A ground-state bootstrap for a spin-½ chain with XXZ, ZXX, YY and Z terms

Each site n ∈ ℤ has a spin ½, with Pauli matrices Xₙ, Yₙ, Zₙ, and

H = Σₙ [XₙXₙ₊₁Zₙ₊₂ + ZₙXₙ₊₁Xₙ₊₂ + YₙYₙ₊₁ − 0.25 Zₙ].

Without a trial state, bound ⟨Zₙ⟩ and the energy per site, e, in every translation-invariant ground state.

Bounds are rounded outwards (lower ones down, upper ones up). Widths and percentages come from the printed bounds.

A ground state is stationary and no local operator A can lower its energy, so ⟨[H, A]⟩ = 0 and ⟨A†[H, A]⟩ ≥ 0. Here

[H, Xₙ] = 2i(−0.25Yₙ − Yₙ₋₁Zₙ − ZₙYₙ₊₁ + Xₙ₋₂Xₙ₋₁Yₙ + YₙXₙ₊₁Xₙ₊₂),
[H, Yₙ] = 2i(0.25Xₙ − Xₙ₋₂Xₙ₋₁Xₙ + Zₙ₋₂Xₙ₋₁Zₙ + Xₙ₋₁ZₙZₙ₊₁ + Zₙ₋₁ZₙXₙ₊₁ − XₙXₙ₊₁Xₙ₊₂ + ZₙXₙ₊₁Zₙ₊₂),
[H, Zₙ] = 2i(Yₙ₋₁Xₙ + XₙYₙ₊₁ − Zₙ₋₂Xₙ₋₁Yₙ − Xₙ₋₁YₙZₙ₊₁ − Zₙ₋₁YₙXₙ₊₁ − YₙXₙ₊₁Zₙ₊₂).

A semidefinite program over locally translation-invariant density matrices on four spins gives only ⟨Zₙ⟩ ≥ −1. Each line adds one equation, or the real part of one inequality, rescaled and with its strings translated to the origin. It was picked for its gain and brevity, from up to 12 violated ones tried at that step. Its value at the previous optimum and the program's new bound follow. Any last steps that gained almost nothing are left out.
- A = X₁Y₂: ⟨4Z₁ − X₁X₂ + Y₁Y₂ − 4Z₁Z₂ + 4X₁X₃ − 4Z₁Z₃ + 4Y₁Z₂Y₃ + 4X₁X₂X₃X₄ − 4X₁X₂Y₃Y₄ − 4X₁Z₂X₃Z₄⟩ = 0 (was −12.00), and now ⟨Zₙ⟩ ≥ −0.649.
- A = Z₁ − iX₁Y₂: ⟨Z₁ − 8Y₁Y₂ − 4Y₁Y₃ − 12X₁X₂Z₃ − 4X₁Z₂X₃ − 8Z₁X₂X₃ + 8Z₁Z₂Z₃⟩ ≥ 4 (was −17.01), and now ⟨Zₙ⟩ ≥ −0.575.

Starting afresh from ⟨Zₙ⟩ ≤ 1:
- A = Y₂ − 2iX₁Z₂ + iZ₁X₂: ⟨3Z₁ + 5Y₁Y₂ − 4Y₁Y₃ + 8X₁X₂Z₃ − Y₁Y₂Z₃ + 5Z₁X₂X₃ − Z₁Y₂Y₃ + 4Z₁Z₂Z₃ + 2X₁X₃Z₄ + Z₁X₃X₄⟩ ≤ 0 (was 7.00), and now ⟨Zₙ⟩ ≤ 0.837.
- A = 2X₁ − X₂ + iZ₁Y₂: ⟨Z₁ + X₁X₂ − 6Y₁Y₂ − 2Z₁Z₂ − 2Y₁Y₃ − 3X₁X₂Z₃ − 2X₁Z₂X₃ − 4Z₁X₂X₃ − Z₁X₃X₄⟩ ≥ 2 (was 0.43), and now ⟨Zₙ⟩ ≤ 0.766.
- A = X₁Y₂: ⟨4Z₁ − X₁X₂ + Y₁Y₂ − 4Z₁Z₂ + 4X₁X₃ − 4Z₁Z₃ + 4Y₁Z₂Y₃ + 4X₁X₂X₃X₄ − 4X₁X₂Y₃Y₄ − 4X₁Z₂X₃Z₄⟩ = 0 (was −1.41), and now ⟨Zₙ⟩ ≤ 0.757.
- A = 2X₁ − X₂ + 2iZ₁Y₂: ⟨13Z₁ + 16X₁X₂ − 72Y₁Y₂ − 16Z₁Z₂ − 32Y₁Y₃ − 36X₁X₂Z₃ − 32X₁Z₂X₃ − 68Z₁X₂X₃ − 16Z₁X₃X₄⟩ ≥ 32 (was 30.59), and now ⟨Zₙ⟩ ≤ 0.754.

Starting afresh from e ≤ 1.890:
- A = X₂ + iY₁Z₂: ⟨Z₁ − 8Y₁Y₂ − 4Y₁Y₃ − 8X₁X₂Z₃ − 4X₁Z₂X₃ − 4Z₁X₂X₃⟩ ≥ 4 (was −16.95), and now e ≤ 0.300.
- A = X₁X₂ + Z₁Z₂: ⟨Z₁ − 8Y₁Y₂ + 8Y₁Y₃ − 8X₁X₂Z₃ + 8X₁Z₂X₃ − 8Z₁X₂X₃⟩ ≥ 0 (was −12.79), and now e ≤ −0.130.
- A = X₁ + iZ₁Y₂: ⟨Z₁ − 8Y₁Y₂ − 4Y₁Y₃ − 4X₁X₂Z₃ − 4X₁Z₂X₃ − 8Z₁X₂X₃⟩ ≥ 4 (was −0.23), and now e ≤ −0.253.

The state may be averaged over complex conjugation and over the Pauli strings that commute with H, which settles many equations. With the remaining ones that fit the window (for single strings A within it), and the inequalities of all A on k adjacent spins, the bounds are as follows. Widths are those of e, relative to the estimate |e| ≈ 1.67192 from the trial state below.

spins | k | equations | ⟨Zₙ⟩ | e | width / |e| | time
3 | 1 | 0 | −0.995 to 1 | −3.005 to 0.077 | 184% | 0.05 s
4 | 2 | 2 | −0.569 to 0.718 | −1.887 to −0.340 | 93% | 0.1 s
5 | 3 | 10 | −0.478 to 0.541 | −1.883 to −0.948 | 56% | 0.7 s
6 | 3 | 46 | −0.417 to 0.493 | −1.882 to −0.990 | 53% | 6 s

A matrix-product state of bond dimension 32 has ⟨Zₙ⟩ = 0.2039 and proves e ≤ −1.67192. On six spins:

conditions | ⟨Zₙ⟩
equations only | −0.539 to 0.692
equations, k = 1 | −0.521 to 0.691
equations, k = 2 | −0.464 to 0.614
equations, k = 3 | −0.417 to 0.493
e ≤ −1.67192 only | −0.345 to 0.403
equations, k = 3, e ≤ −1.67192 | −0.139 to 0.362

On six spins positivity alone gives e ≥ −1.882, and commutators add nothing to these digits. Without a trial state, the best bounds are −0.417 ≤ ⟨Zₙ⟩ ≤ 0.493 and −1.882 ≤ e ≤ −0.990. They come from the first table's row for six spins. The programs' certificates are not printed.